A Schur complement for the quantum dimer model on a graph of twelve sites and 20 bonds

The bonds ⟨ij⟩ are 1–2, 1–3, 2–4, 2–5, 2–6, 3–4, 3–6, 3–7, 4–5, 5–6, 6–8, 7–8, 7–9, 7–10, 8–11, 8–12, 9–10, 9–12, 10–11, 10–12. The states are the coverings of all sites by disjoint bonds. Each way of re-pairing two dimers has amplitude −t, and adds v to the energy of the covering that allows it. Enclose the lowest eigenvalue E₀ for
  (a) t = 1; v = −1
  (b) t = 3; v = 1

Bounds, including intermediate ones, are rounded outwards (lower ones down, upper ones up). Percentages come from the rounded numbers as printed.

(a) No off-diagonal element is positive, so by Perron–Frobenius some ground state is nonnegative and has every symmetry. Up to the site permutation (1 11)(2 10)(3 8)(4 12)(5 9)(6 7), the amplitudes (with their weights) are ψ₁ on [1–2 3–4 5–6 7–8 9–12 10–11] (2), ψ₂ on [1–2 3–4 5–6 7–9 8–11 10–12] (2), ψ₃ on [1–2 3–4 5–6 7–9 8–12 10–11] (1), ψ₄ on [1–2 3–4 5–6 7–10 8–11 9–12] (2), ψ₅ on [1–2 3–6 4–5 7–8 9–12 10–11] (1), ψ₆ on [1–2 3–6 4–5 7–9 8–11 10–12] (2), ψ₇ on [1–2 3–6 4–5 7–10 8–11 9–12] (2), ψ₈ on [1–2 3–7 4–5 6–8 9–12 10–11] (1), ψ₉ on [1–3 2–4 5–6 7–9 8–11 10–12] (1), ψ₁₀ on [1–3 2–4 5–6 7–10 8–11 9–12] (2), ψ₁₁ on [1–3 2–6 4–5 7–10 8–11 9–12] (1). The weight w counts the configurations that share an amplitude. H is symmetric for the squared norm Σ wψ², and ⟨H⟩ = Σ wψ(Hψ)/Σ wψ². On the amplitudes, H acts as
  (Hψ)₁ = −4ψ₁ − ψ₃ − ψ₄ − ψ₅ − ψ₆
  (Hψ)₂ = −4ψ₂ − ψ₃ − ψ₄ − ψ₆ − ψ₉
  (Hψ)₃ = −2ψ₁ − 2ψ₂ − 4ψ₃
  (Hψ)₄ = −ψ₁ − ψ₂ − 4ψ₄ − ψ₇ − ψ₁₀
  (Hψ)₅ = −2ψ₁ − 5ψ₅ − 2ψ₇ − ψ₈
  (Hψ)₆ = −ψ₁ − ψ₂ − 4ψ₆ − ψ₇ − ψ₁₀
  (Hψ)₇ = −ψ₄ − ψ₅ − ψ₆ − 4ψ₇ − ψ₁₁
  (Hψ)₈ = −ψ₅ − ψ₈
  (Hψ)₉ = −2ψ₂ − 4ψ₉ − 2ψ₁₀
  (Hψ)₁₀ = −ψ₄ − ψ₆ − ψ₉ − 4ψ₁₀ − ψ₁₁
  (Hψ)₁₁ = −2ψ₇ − 2ψ₁₀ − 4ψ₁₁

Single out ψ₅, which has the lowest diagonal entry. Call its index a, and write Hₐₖ for the coefficient of ψₖ in (Hψ)ₐ. The block Q of the other amplitudes has no positive off-diagonal element. So for any positive vector u, it exceeds the diagonal matrix of the ratios dₖ = (Qu)ₖ/uₖ by a sum of squares. Eliminating those amplitudes then proves H ≥ E, if E is below every dₖ and Σₖ HₐₖHₖₐ/(dₖ − E) ≤ Hₐₐ − E. With u = (1, …, 1) the ratios are −7, −8, −8, −8, −8, −7, −1, −8, −8, −8, and E = −8.28 passes:
  2/(−7 + 8.28) + 2/(−7 + 8.28) + 1/(−1 + 8.28) ≤ 3.2624 ≤ −5 + 8.28 = 3.28.

For an upper bound, ψ = (9, 8, 8, 8, 12, 8, 9, 2, 8, 8, 8) has Hψ = (−72, −64, −66, −66, −98, −66, −72, −14, −64, −64, −66) and ⟨H⟩ = (−1296 − 1024 − 528 − 1056 − 1176 − 1056 − 1296 − 28 − 512 − 1024 − 528)/(162 + 128 + 64 + 128 + 144 + 128 + 162 + 4 + 64 + 128 + 64) = −2381/294 ≤ −8.0986. Second-order perturbation theory, Hₐₐ − Σₖ HₐₖHₖₐ/(Hₖₖ − Hₐₐ), gives −5 − 2 − 2 − 1/4 = −9.25, provably too low.

Hence −8.28 ≤ E₀ ≤ −8.0986, a gap of 5.9% of the trial energy's depth below the best unsymmetrized configuration (at −5). Numerically (uncertified) E₀ ≈ −8.1012, so the lower bound has 99% of the slack.

(b) Now
  (Hψ)₁ = 4ψ₁ − 3ψ₃ − 3ψ₄ − 3ψ₅ − 3ψ₆
  (Hψ)₂ = 4ψ₂ − 3ψ₃ − 3ψ₄ − 3ψ₆ − 3ψ₉
  (Hψ)₃ = −6ψ₁ − 6ψ₂ + 4ψ₃
  (Hψ)₄ = −3ψ₁ − 3ψ₂ + 4ψ₄ − 3ψ₇ − 3ψ₁₀
  (Hψ)₅ = −6ψ₁ + 5ψ₅ − 6ψ₇ − 3ψ₈
  (Hψ)₆ = −3ψ₁ − 3ψ₂ + 4ψ₆ − 3ψ₇ − 3ψ₁₀
  (Hψ)₇ = −3ψ₄ − 3ψ₅ − 3ψ₆ + 4ψ₇ − 3ψ₁₁
  (Hψ)₈ = −3ψ₅ + ψ₈
  (Hψ)₉ = −6ψ₂ + 4ψ₉ − 6ψ₁₀
  (Hψ)₁₀ = −3ψ₄ − 3ψ₆ − 3ψ₉ + 4ψ₁₀ − 3ψ₁₁
  (Hψ)₁₁ = −6ψ₇ − 6ψ₁₀ + 4ψ₁₁

Single out ψ₈. With u = (1, …, 1) the ratios are −8, −8, −8, −8, −7, −8, −8, −8, −8, −8, and E = −8.01 passes:
  9/(−7 + 8.01) ≤ 8.9109 ≤ 1 + 8.01 = 9.01.

For an upper bound, ψ = (3, 3, 3, 3, 3, 3, 3, 1, 3, 3, 3) has Hψ = (−24, −24, −24, −24, −24, −24, −24, −8, −24, −24, −24) and ⟨H⟩ = (−144 − 144 − 72 − 144 − 72 − 144 − 144 − 8 − 72 − 144 − 72)/(18 + 18 + 9 + 18 + 9 + 18 + 18 + 1 + 9 + 18 + 9) = −8. Second-order perturbation theory gives 1 − 9/4 = −1.25, provably too high.

Hence −8.01 ≤ E₀ ≤ −8, a gap of 0.11% of the trial energy's depth below the best unsymmetrized configuration (at 1). Numerically E₀ ≈ −8.0000, so the lower bound has all of the slack.